The spin of four strongly repelling electrons on a sawtooth ring of 5 triangles

The 10 sites have one orbital each, and the 15 bonds are 1–2–3–4–5, 1–5, 1–6, 1–7, 2–6, 2–8, 3–8, 3–9, 4–9, 4–10, 5–7 and 5–10. The Hamiltonian is H = −t Σ hᵢⱼ + U Σ nᵢ↑nᵢ↓, where hᵢⱼ = Σσ (c†ᵢσ cⱼσ + h.c.) hops along a bond. Here t = 1, so energies are in units of t.

This finite Hubbard model holds four electrons, and E(S) is its lowest energy with total spin S. Which spin does the ground state have at large U, and from which U on can that be proved?

Each U that suffices for the proof is rounded up, as are bounds marked ≤. Ratios come from the printed numbers.

The one-electron levels are −3.23607, −1.95630 (twice), −0.20906 (twice), 1.23607, 1.33826 (twice) and 1.82709 (twice). The fully polarized state fills the lowest four, for an energy of −7.3577 at any U. Let T be the hopping, P project on states with no doubly occupied site, and Q = 1 − P. At U = ∞ only PTP is left.

S | multiplets in P | in Q | lowest of T | lowest of PTP
0 | 420 | 405 | −10.3847 | −7.8349
1 | 630 | 360 | −10.3847 | −8.0809
2 | 210 | 0 | −7.3577 | −7.3577

The triplet wins at U = ∞, and since that state feels no repulsion, its energy E* ≈ −8.0809 is an upper bound at every U. For another spin, let γ be the height of PTP above E*, and κ the depth of T below E*, so that Q(H − E*)Q ≥ U − κ. With B = QTP, the Schur complement shows that this spin lies above E* once U > κ + ‖B(PTP − E*)⁻¹B†‖, and more crudely once U > κ + ‖B‖²/γ. For S = 0 the crude value is about 2.3038 + 24.96/0.2460. Keeping all of QHQ gives the exact U at which the spin passes E*. Each value is rounded up and verified (0.6 s in all), and covers every larger U. S = 2 has no states in Q, and stays above E*.

S | κ | γ | ‖B‖² | U that suffices: crude | with the resolvent | with all of QHQ
0 | 2.3038 | 0.2460 | 24.96 | 104 | 33.6 | 27.4

So the ground state is a triplet for every U ≥ 27.4. The crude test asks for 3.8 times that, and the resolvent for 1.23 times. The triplet's own energy is lower at finite U, and an upper bound found at one U holds for all smaller U. Using it in place of E* extends the proof a step at a time.

from U | E(1) ≤ | first other spin to reach it | proved down to U
27.4 | −8.4242 | 0 | 13
13 | −8.7320 | 0 | 8.05
8.05 | −9.0067 | 0 | 5.5
5.5 | −9.2495 | 0 | 3.95
3.95 | −9.4589 | 0 | 2.91
2.91 | −9.6378 | 0 | 2.18
2.18 | −9.7869 | 0 | 1.65
1.65 | −9.9094 | 0 | 1.25

Together these prove S = 1 for all U ≥ 1.25, where we stop. Uncertified values of E(S) − E*, for the spins that depend on U, are:

U | S = 0 | S = 1
1 | −1.912 | −1.998
2 | −1.603 | −1.746
5 | −0.996 | −1.230
10 | −0.504 | −0.795
20 | −0.124 | −0.454
50 | 0.118 | −0.196
100 | 0.182 | −0.100

Other electron numbers N < 10 go the same way, where no spin has over 2600 multiplets.

N | E* | other S | κ | γ | ‖B‖² | U with the resolvent | with all of QHQ
2 | −5.8448 (S = 0) | 1 | −0.6524 | 0.6524 | 0.00 | 0 | 0
3 | −7.1487 (S = 3/2) | 1/2 | 1.2797 | 0.0306 | 14.34 | 175 | 169